Kerr modes with pair creation on an infinite chain of period three

The a are boson annihilation operators, with no limit on the numbers n = a†a. H is the sum of h over all shifts of the site numbers by multiples of 3. Enclose the ground-state energy per cell, e₀, for
  (a) h = a₁†a₁ + 4a₂†a₂ + a₃†a₃ + 2a₁†²a₁² + 2a₂†²a₂² + a₃†²a₃² − (12a₁ + 8a₂ + 8a₃ + 6a₁a₂ + 4a₂a₃ + 6a₃a₄ + h.c.)
  (b) h = −2a₁†a₁ + 4a₂†a₂ − 8a₃†a₃ + 2a₁†²a₁² + a₂†²a₂² + 2a₃†²a₃² − (2a₁ + 2a₂ + 12a₃ + 4a₁a₂ + 4a₂a₃ + 4a₃a₄ + h.c.)
  (c) h = −4a₁†a₁ − 4a₂†a₂ + 2a₁†²a₁² + a₂†²a₂² + 3a₃†²a₃² − (12a₁ + 12a₂ + 12a₃ + 6a₁a₂ + a₂a₃ + 4a₃a₄ + h.c.)
  (d) h = −4a₁†a₁ + 2a₂†a₂ − 8a₃†a₃ + 2a₁†²a₁² + a₂†²a₂² + a₃†²a₃² − (3a₁ + 2a₂ + 8a₃ + 3a₁a₂ + 3a₂a₃ + 3a₃a₄ + h.c.)

Bounds are rounded outwards (lower ones down, upper ones up). Percentages come from the rounded numbers as printed.

(a) With |A|² = A†A, put each term that changes the n's into a square:
  6|a₁ − a₂†|² = 6 + 6a₁†a₁ + 6a₂†a₂ − (6a₁a₂ + h.c.)
  (2/3)|3a₂ − 2a₃†|² = 8/3 + 6a₂†a₂ + (8/3)a₃†a₃ − (4a₂a₃ + h.c.)
  6|a₃ − a₄†|² = 6 + 6a₃†a₃ + 6a₄†a₄ − (6a₃a₄ + h.c.)
  6|−2 + a₁|² = 24 + 6a₁†a₁ − (12a₁ + h.c.)
  4|−2 + a₂|² = 16 + 4a₂†a₂ − (8a₂ + h.c.)
  (4/5)|−5 + 2a₃|² = 20 + (16/5)a₃†a₃ − (8a₃ + h.c.)
Since a†²a² = n(n − 1), what is left, up to shifts, is −224/3 and a function of each whole number n:
  2n₁(n₁ − 1) − 17n₁ ≥ −45, at n₁ = 5
  2n₂(n₂ − 1) − 12n₂ ≥ −24, at n₂ = 3
  n₃(n₃ − 1) − (163/15)n₃ ≥ −176/5, at n₃ = 6
The squares are nonnegative, so adding all this gives e₀ ≥ −2683/15 ≥ −178.8667.

For an upper bound, take coherent states with α = (2, 1.8, 2.4) in every cell, which replace each a and a† by its α. Then ⟨h⟩ = 4 + 4·3.24 + 5.76 + 2·16 + 2·10.4976 + 33.1776 − 24·2 − 16·1.8 − 16·2.4 − 12·3.6 − 8·4.32 − 12·4.8 = −141.6672.

Hence −178.8667 ≤ e₀ ≤ −141.6672, a gap of 26% of the trial energy's depth below the vacuum (at 0).

(b) Take
  (1/5)|5a₁ − 4a₂†|² = 16/5 + 5a₁†a₁ + (16/5)a₂†a₂ − (4a₁a₂ + h.c.)
  (1/3)|4a₂ − 3a₃†|² = 3 + (16/3)a₂†a₂ + 3a₃†a₃ − (4a₂a₃ + h.c.)
  4|a₃ − a₄†|² = 4 + 4a₃†a₃ + 4a₄†a₄ − (4a₃a₄ + h.c.)
  |−2 + a₁|² = 4 + a₁†a₁ − (2a₁ + h.c.)
  |−2 + a₂|² = 4 + a₂†a₂ − (2a₂ + h.c.)
  (6/5)|−5 + 2a₃|² = 30 + (24/5)a₃†a₃ − (12a₃ + h.c.)
What is left, up to shifts, is −241/5 and
  2n₁(n₁ − 1) − 12n₁ ≥ −24, at n₁ = 3
  n₂(n₂ − 1) − (83/15)n₂ ≥ −53/5, at n₂ = 3
  2n₃(n₃ − 1) − (99/5)n₃ ≥ −59, at n₃ = 5
So e₀ ≥ −709/5 = −141.8.

For an upper bound, take coherent states with α = (1.8, 1.8, 2.2) in every cell. Then ⟨h⟩ = −2·3.24 + 4·3.24 − 8·4.84 + 2·10.4976 + 10.4976 + 2·23.4256 − 4·1.8 − 4·1.8 − 24·2.2 − 8·3.24 − 8·3.96 − 8·3.96 = −110.376.

Hence −141.8 ≤ e₀ ≤ −110.376, a gap of 28% of the trial energy's depth below the vacuum (at 0).

(c) Take
  (1/2)|4a₁ − 3a₂†|² = 9/2 + 8a₁†a₁ + (9/2)a₂†a₂ − (6a₁a₂ + h.c.)
  (1/6)|2a₂ − 3a₃†|² = 3/2 + (2/3)a₂†a₂ + (3/2)a₃†a₃ − (a₂a₃ + h.c.)
  (2/3)|3a₃ − 2a₄†|² = 8/3 + 6a₃†a₃ + (8/3)a₄†a₄ − (4a₃a₄ + h.c.)
  (6/5)|−5 + 2a₁|² = 30 + (24/5)a₁†a₁ − (12a₁ + h.c.)
  (6/5)|−5 + 2a₂|² = 30 + (24/5)a₂†a₂ − (12a₂ + h.c.)
  6|−2 + a₃|² = 24 + 6a₃†a₃ − (12a₃ + h.c.)
What is left, up to shifts, is −278/3 and
  2n₁(n₁ − 1) − (292/15)n₁ ≥ −172/3, at n₁ = 5
  n₂(n₂ − 1) − (419/30)n₂ ≥ −1673/30, at n₂ = 7
  3n₃(n₃ − 1) − (27/2)n₃ ≥ −45/2, at n₃ = 3
So e₀ ≥ −3424/15 ≥ −228.2667.

For an upper bound, take coherent states with α = (2, 2.5, 1.5) in every cell. Then ⟨h⟩ = −4·4 − 4·6.25 + 2·16 + 39.0625 + 3·5.0625 − 24·2 − 24·2.5 − 24·1.5 − 12·5 − 2·3.75 − 8·3 = −190.25.

Hence −228.2667 ≤ e₀ ≤ −190.25, a gap of 20% of the trial energy's depth below the vacuum (at 0).

(d) Take
  3|a₁ − a₂†|² = 3 + 3a₁†a₁ + 3a₂†a₂ − (3a₁a₂ + h.c.)
  (1/2)|3a₂ − 2a₃†|² = 2 + (9/2)a₂†a₂ + 2a₃†a₃ − (3a₂a₃ + h.c.)
  (1/4)|3a₃ − 4a₄†|² = 4 + (9/4)a₃†a₃ + 4a₄†a₄ − (3a₃a₄ + h.c.)
  (3/2)|−2 + a₁|² = 6 + (3/2)a₁†a₁ − (3a₁ + h.c.)
  |−2 + a₂|² = 4 + a₂†a₂ − (2a₂ + h.c.)
  (8/3)|−3 + a₃|² = 24 + (8/3)a₃†a₃ − (8a₃ + h.c.)
What is left, up to shifts, is −43 and
  2n₁(n₁ − 1) − (25/2)n₁ ≥ −26, at n₁ = 4
  n₂(n₂ − 1) − (13/2)n₂ ≥ −14, at n₂ = 4
  n₃(n₃ − 1) − (179/12)n₃ ≥ −190/3, at n₃ = 8
So e₀ ≥ −439/3 ≥ −146.3334.

For an upper bound, take coherent states with α = (1.8, 1.8, 2.8) in every cell. Then ⟨h⟩ = −4·3.24 + 2·3.24 − 8·7.84 + 2·10.4976 + 10.4976 + 61.4656 − 6·1.8 − 4·1.8 − 16·2.8 − 6·3.24 − 6·5.04 − 6·5.04 = −118.9616.

Hence −146.3334 ≤ e₀ ≤ −118.9616, a gap of 23% of the trial energy's depth below the vacuum (at 0).